³⁴S in the d5/2–s1/2–d3/2 shell model with a contact force

³⁴S is modelled as eight protons and ten neutrons outside an inert ¹⁶O core, in the finite basis of the orbits 0d5/2, 1s1/2 and 0d3/2 at ε = 0, 0.9 and 5.1 MeV. They interact only through the contact force −C b³ δ(r₁ − r₂), for oscillator orbitals of length b, with C = 50 MeV. Bound the ground-state energy E, the lowest of 4,206 levels.

Bounds are rounded outwards (lower ones down, upper ones up). Gaps come from the printed numbers, and each set of other percentages is rounded to sum to 100%, counting any unlisted rest.

Diagonal elements of the interaction V, in MeV:
d5/2–d5/2, J = 0…5: −2.50, −1.36, −0.57, −0.76, −0.24, −1.19
d5/2–s1/2, J = 2, 3: −0.40, −0.99 (T = 0) and −0.60, 0 (T = 1)
d5/2–d3/2, J = 1…4: −3.00, −1.19, −0.62, −1.19 (T = 0) and 0, −0.29, 0, −0.95 (T = 1)
s1/2–s1/2, J = 0, 1: −2.03, −2.03
s1/2–d3/2, J = 1, 2: −0.99, −0.60 (T = 0) and 0, −0.40 (T = 1)
d3/2–d3/2, J = 0…3: −1.67, −1.00, −0.33, −1.00
Between J = 0 pairs in d5/2, s1/2, d3/2, V ≈ [−2.50, −0.86, −2.04; −0.86, −2.03, −0.70; −2.04, −0.70, −1.67].

Average over all determinants of protons (d5/2)⁶ (s1/2)², neutrons (d5/2)⁶ (s1/2)² (d3/2)². Pair counts times means of the unrounded V, isospin 0 then 1, are 21·(−1.0715) + 45·(−0.5000) for d5/2–d5/2, 12·(−0.7441) + 36·(−0.2480) for d5/2–s1/2, 6·(−1.2500) + 18·(−0.4167) for d5/2–d3/2, 3·(−2.0338) + 3·(−2.0338) for s1/2–s1/2, 2·(−0.7441) + 6·(−0.2480) for s1/2–d3/2 and 1·(−0.5556) for d3/2–d3/2. With Σε = 13.8, this centroid gives E ≤ −79.79.

H is the sum over 153 pairs of V + (ε₁ + ε₂)/17, whose lowest eigenvalues, with their (J, T), are at least −4.436 (0, 1), −4.426 (1, 0), −1.757 (3, 0), −1.654 (2, 1), −1.576 (2, 0), −1.468 (1, 0), −1.443 (0, 1), −1.436 (1, 0) and −1.191 (5, 0). So E ≥ 153·(−4.436) ≥ −678.71. By Yang's bound one pair state holds at most 18·8/(2·24) = 3 pairs, so filling the multiplets gives E ≥ 9·(−4.436) + 9·(−4.426) + 21·(−1.757) + 45·(−1.654) + 15·(−1.576) + 9·(−1.468) + 9·(−1.443) + 9·(−1.436) + 27·(−1.191) ≥ −286.01.

Minimizing ⟨H⟩ over two-body density matrices that obey necessary conditions gives a lower bound. Coupled to good angular momentum, the matrix has 63 entries, with ⟨T²⟩ ≥ 2. D, Q and G require ⟨O†O⟩ ≥ 0 for O = aa, a†a† and a†a, and T1 and T2 require ⟨O†O + OO†⟩ ≥ 0 for a†a†a† and a†a†a, in blocks labelled by the rank and isospin of O. Where a row's optimum clearly violates a block not yet imposed, one is named. The last row gives up isospin averaging, to fix exactly Z = 8 valence protons.
conditions | blocks, largest size | E ≥ | gap | violated eigenvalue | time
D | 10, 5 | −678.63 | 17258% | G(1, 0): −13 | 30 ms
DQ | 20, 5 | −122.86 | 1148% | G(1, 0): −1.7 | 50 ms
DG | 22, 8 | −86.86 | 105% | Q(0, 1): −0.22 | 0.1 s
DQG | 32, 8 | −84.99 | 51% | T2(3/2, 1/2): −0.096 | 0.1 s
+T1 | 45, 22 | −84.91 | 48% | T2(3/2, 1/2): −0.059 | 0.2 s
+T2 | 60, 66 | −83.98 | 21% | – | 1 s
+sharp Z | 64, 130 | −83.41 | 4.9% | – | 17 s
From above, Hartree–Fock (0.2 s) gives −80.33 and diagonalization (4,206 states, 0.6 s) gives −83.24. So −83.41 ≤ E ≤ −83.24 MeV, with the lower bound from the +sharp Z row, whose own certificate isn't printed. Gaps to that upper bound are shares of 3.45 MeV, the trial state's gain below the centroid.

In the trial state, the DQG certificate's squares make up its gap of 1.75 MeV (G 68%, Q 32%). Of its 12 G blocks, these matter most. Listed, from unrounded values, are the lowest eigenvalue at the DQ optimum, the MeV lost if the block is dropped, its squares' value in the trial state, and the main transitions in its leading square.
block | eigenvalue | loss | value | transitions
(1, 0) | −1.66 | 6.6 | 0.06 | 79% d5/2→d5/2, 10% d3/2→d3/2, 6% s1/2→s1/2
(3, 0) | −1.66 | 1.9 | 0.17 | 47% d5/2→d5/2, 33% d3/2→d5/2, 17% d3/2→d3/2
(2, 0) | −1.03 | 1.3 | 0.25 | 36% d3/2→s1/2, 35% s1/2→d5/2, 21% d5/2→s1/2
(1, 1) | −0.28 | 0.99 | 0.53 | 53% d3/2→d5/2, 24% d5/2→d5/2, 15% s1/2→s1/2
(4, 0) | −1.03 | 0.11 | 0.08 | 88% d3/2→d5/2, 11% d5/2→d3/2
(2, 1) | −0.17 | 0.029 | 0.06 | 41% d3/2→s1/2, 33% d3/2→d5/2, 16% s1/2→d5/2

The orbits' occupations (uncertified), and the number of pairs in the fullest J = 0 isotriplet, with I the total spin:
optimum | d5/2 | s1/2 | d3/2 | pairs | ⟨I²⟩
DQ | 9.99 | 3.33 | 4.69 | 16.21 | −122.2
DQG | 11.26 | 3.69 | 3.06 | 3.43 | 0.0
+T1 | 11.16 | 3.75 | 3.09 | 3.47 | 0.0
+T2 | 11.36 | 3.83 | 2.82 | 3.24 | 0.6
Hartree–Fock | 11.98 | 3.99 | 2.03 | 2.99 | 3.2
diagonalization | 11.54 | 3.90 | 2.56 | 3.18 | 0

The lowest level of each of these spins, with the same H, has these two lower bounds and upper bound:
I | DQG | +T2, proton number fixed exactly | E ≤
0 | −84.99 | −83.41 | −83.24
2 | −84.37 | −82.66 | −81.18
4 | −82.77 | −80.57 | −78.44
6 | −79.93 | −77.01 | −75.18
8 | −75.47 | −71.95 | −70.62
10 | −68.84 | −65.25 | −65.24
Above the I = 0 level, I = 2 lies at 0.58 to 2.23, I = 4 lies at 2.67 to 4.97 and I = 6 lies at 6.23 to 8.23 MeV, and I = 8 and 10 lie above it too.